Proving the ground-state spin of a seven-site cluster with 17 bonds as the repulsion varies

The seven sites have one orbital each, and the 17 bonds are 1–2–…–7, 1–4, 1–6, 1–7, 2–5, 2–6, 2–7, 3–6, 3–7, 4–6, 4–7 and 5–7. The Hamiltonian is H = −t Σ hᵢⱼ + U Σ nᵢ↑nᵢ↓, where hᵢⱼ = Σσ (c†ᵢσ cⱼσ + h.c.) hops along a bond. Here t = 1, so energies are in units of t.

E(S) is the finite model's lowest energy with eight electrons and total spin S. Which spin is lowest at each point of 1 ≤ U ≤ 12?

Lower bounds are rounded down, intervals where the spin is proved are rounded inwards, and those that contain a crossing outwards. Percentages come from the printed intervals.

The one-electron levels are −4.959, 0 (three times), 1, 1.443 and 2.516, so eight free electrons close a shell below a gap of 1.000. Values on a grid prove nothing in between, but each E is a minimum of functions linear in U, and so is concave. It therefore lies above the chord through any two lower bounds, between their points, and below the straight line ⟨H(U)⟩ of any one trial state, whose slope is that state's number of doubly occupied sites. The lower bounds below come from verified Cholesky factorizations (the numbers of multiplets are 490 for S = 0, 588 for S = 1 and 140 for S = 2; 1.3 s in all), and the lines from the lowest state at each point, rounded upwards.

U | E(0) ≥ | line above E(0) | E(1) ≥ | line above E(1) | E(2) ≥ | line above E(2) | other spins ≥
1 | −7.2973 | −9.8282 + 2.5311U | −6.8953 | −8.8118 + 1.9166U | −5.8580 | −7.4129 + 1.5551U | −3.9587
1.8 | −5.4343 | −8.5932 + 1.7551U | −5.4321 | −8.567 + 1.7418U | −4.6559 | −7.266 + 1.4502U | −3.1587
2 | −5.0870 | −8.5225 + 1.7179U | −5.0880 | −8.486 + 1.6991U | −4.3685 | −7.2173 + 1.4245U | −2.9587
2.5 | −4.2504 | −8.3249 + 1.6299U | −4.2641 | −8.2591 + 1.5981U | −3.6717 | −7.0808 + 1.3638U | −2.4587
3 | −3.4558 | −8.1059 + 1.5501U | −3.4881 | −8.0124 + 1.5082U | −3.0037 | −6.932 + 1.3095U | −1.9587
4 | −1.9749 | −7.6457 + 1.4178U | −2.0547 | −7.5229 + 1.3671U | −1.7397 | −6.6335 + 1.2235U | −0.9587
6 | 0.6729 | −6.8158 + 1.2482U | 0.4971 | −6.7357 + 1.2055U | 0.5948 | −6.1471 + 1.1237U | 1.0413
7.2 | 2.1323 | −6.4211 + 1.188U | 1.9100 | −6.3913 + 1.153U | 1.9224 | −5.9349 + 1.0914U | 2.2413
8 | 3.0704 | −6.1983 + 1.1587U | 2.8220 | −6.2025 + 1.1281U | 2.7891 | −5.8195 + 1.0761U | 3.0413
12 | 7.5182 | −5.4261 + 1.0788U | 7.1799 | −5.5683 + 1.0624U | 7.0001 | −5.4379 + 1.0366U | 7.0413

The lines above E(2) from U = 8 and 12 meet at U ≈ 9.66076, at a height of 4.5764. The nearest rival chord, under E(1), is at 4.6314 there and clears both ends too, so S = 2 on that whole interval. Between U = 1 and 1.8, the chord under E(1) minus the line −9.8282 + 2.5311U above E(0) goes from 0.4018 to −0.15988, which gives S = 0 from 1 up to 1.57. Between U = 2.5 and 2, the chord under E(0) minus the line −8.2591 + 1.5981U above E(1) goes from 0.01345 to −0.0241, which gives S = 1 from 2.5 down to 2.33. Between U = 8 and 7.2, the chord under E(1) minus the line −5.8195 + 1.0761U above E(2) goes from 0.0327 to −0.01842, which gives S = 2 from 8 down to 7.489. The points were chosen one at a time, each near the middle of a long stretch that was still open. Using every interval's chords and the lines from its two ends, they decide this much:

point added | proved | share of the range left open
1 and 12 | S = 0 on (1, 1.32); S = 2 on (11.27, 12) | 90%
8 | S = 0 on (1, 1.35); S = 2 on (7.9, 12) | 60%
4 | S = 0 on (1, 1.43); S = 1 on (3.81, 4.75); S = 2 on (7.78, 12) | 49%
6 | S = 0 on (1, 1.43); S = 1 on (3.81, 6.92); S = 2 on (7.63, 12) | 28%
3 | S = 0 on (1, 1.48); S = 1 on (2.93, 6.92); S = 2 on (7.63, 12) | 20%
2 | S = 0 on (1, 1.55); S = 1 on (2, 2.01) and (2.74, 6.92); S = 2 on (7.63, 12) | 17%
2.5 | S = 0 on (1, 1.55); S = 1 on (2, 2.03) and (2.33, 6.92); S = 2 on (7.63, 12) | 13%
7.2 | S = 0 on (1, 1.55); S = 1 on (2, 2.03) and (2.33, 7.37); S = 2 on (7.48, 12) | 7.8%
1.8 | S = 0 on (1, 1.57) and (1.78, 1.85); S = 1 on (1.98, 2.03) and (2.33, 7.37); S = 2 on (7.48, 12) | 6.8%

The singlet and the triplet cross somewhere in 1.85 ≤ U ≤ 1.98. At U = 2 their lines' slopes are 1.7179 and 1.6991, so raising U favours the triplet. The triplet and the quintet cross somewhere in 7.37 ≤ U ≤ 7.48. At U = 7.2 their lines' slopes are 1.153 and 1.0914, so raising U favours the quintet.